Entropy of multiple bonds with restricted valence on the square lattice

Each edge of the infinite square lattice has a bond order from 0 to 3, and the four orders at a vertex must sum to 1, 2, 3, 4, 5, 6, 7 or 8. All such assignments have weight 1. Bound κ = lim Z^(1/N), where Z sums these weights on a rectangle of N vertices, with the outgoing edges free. The entropy per vertex is ln κ.

Bounds are rounded outwards (lower ones down, upper ones up), and the gaps between them come from the printed numbers.

Let λₙ and μₙ be the growth factors of Z per row on an open strip and on a cylinder, with rows of n vertices. Building Z column by column instead uses a matrix S that is symmetric, because the weights are mirror symmetric. Rayleigh's principle for S, with half of a strip as trial vector, gives κ^(n−m) ≥ λₙ/λₘ for even m < n, and tr Sⁿ gives κⁿ ≤ μₙ for even n (Calkin–Wilf).

Each growth factor is the top eigenvalue of a transfer matrix T, in which a row stands for the n edges that lead to the next. Rows equivalent under spatial symmetry form one class. Entry (i, j) sums the weights of all rows of class j that can follow one of class i. Rows that are forbidden, or that nothing can follow, are left out.

With no vertices a row is one free edge, so λ₀ = 4.
Strip of 1, on 0, 1, 2, 3: T = [15 16 16 15; 16 16 15 13; 16 15 13 10; 15 13 10 6] has the characteristic factor x³ − 50x² − 324x − 20, so λ₁ ≈ 55.812.
Strip of 2, on 00, 01, 02, 03, 11, 12, 13, 22, 23, 33: T = [57 120 120 112 64 128 120 64 120 57; 60 124 120 108 64 124 112 60 109 50; 60 120 112 96 60 112 97 52 90 39; 56 108 96 78 52 92 74 40 63 24; 64 128 120 104 64 120 104 57 100 45; 64 124 112 92 60 109 90 50 84 36; 60 112 97 74 52 90 69 39 60 23; 64 120 104 80 57 100 78 45 72 30; 60 109 90 63 50 84 60 36 53 20; 57 100 78 48 45 72 46 30 40 14] maps (40, 39, 35, 29, 38, 35, 29, 32, 27, 23) to (31399, 30601, 27788, 22949, 29975, 27385, 22833, 25202, 21251, 18228), so 27385/35 ≤ λ₂ ≤ 27788/35. Numerically, λ₂ ≈ 787.57.
Cylinder of 2, joined both ways round, on 00, 01, 02, 03, 11, 12, 13, 22, 23, 33: T = [15 30 30 28 16 32 30 16 30 15; 15 31 30 27 16 31 28 15 28 13; 15 30 28 24 15 28 25 13 23 10; 14 27 24 20 13 23 19 10 16 6; 16 32 30 26 16 30 26 15 26 13; 16 31 28 23 15 28 23 13 23 10; 15 28 25 19 13 23 19 10 16 6; 16 30 26 20 15 26 20 13 20 10; 15 28 23 16 13 23 16 10 16 6; 15 26 20 12 13 20 12 10 12 6] maps (51, 50, 45, 37, 49, 45, 38, 42, 36, 32) to (10247, 9961, 9052, 7466, 9832, 9040, 7575, 8477, 7260, 6446), so 9961/50 ≤ μ₂ ≤ 8477/42. Numerically, μ₂ ≈ 200.70.

Each eigenvalue lies between a Rayleigh quotient and the largest ratio (Tv)ᵢ/vᵢ of a positive vector (Collatz–Wielandt), and what follows uses those enclosures unrounded, or the exact values. The table takes the best m, and gives the least gap so far in ln κ over the entropy, Δ ≈ 2.65 per vertex. The time at n = 5 includes finding μ₅.
n | m | κ ≥ | κ ≤ | gap/Δ | time
1 | 0 | 13.9529 | – | – | <0.01 s
2 | 0 | 14.0317 | 14.1670 | 0.36% | <0.01 s
3 | 2 | 14.0991 | – | 0.18% | <0.01 s
4 | 2 | 14.09966 | 14.10041 | 0.0020% | 0.02 s
5 | 4 | 14.10006 | – | 0.00094% | 0.05 s
6 | 4 | 14.1000676 | 14.1000727 | 1.4×10⁻⁵% | 0.2 s
7 | 6 | 14.1000701 | – | 7.0×10⁻⁶% | 0.2 s
8 | 6 | 14.100070215 | 14.100070253 | 1.0×10⁻⁷% | 5 s

Parity matters here: λ₂/λ₁ = 14.111 exceeds κ and μ₃^(1/3) = 14.0956 is below κ. The trial vector may also weight the states 0, 1, 2, 3 along each side of the strip: (9, 9, 8, 7) lifts √(λ₂/λ₀) from 14.0317 to 14.0980, and (5, 5, 4, 4) lifts √(λ₄/λ₂) from 14.09966644 to 14.10006940.

Altogether 2.6461797771 ≤ ln κ ≤ 2.6461797799. With activities exp(∓0.0002/2) for state 3, μ₈ gives κ ≤ 14.099576997 and κ ≤ 14.100563555. By convexity, with κ ≥ 14.100070215, its share ρ of the edges obeys 0.174902 ≤ ρ ≤ 0.174940.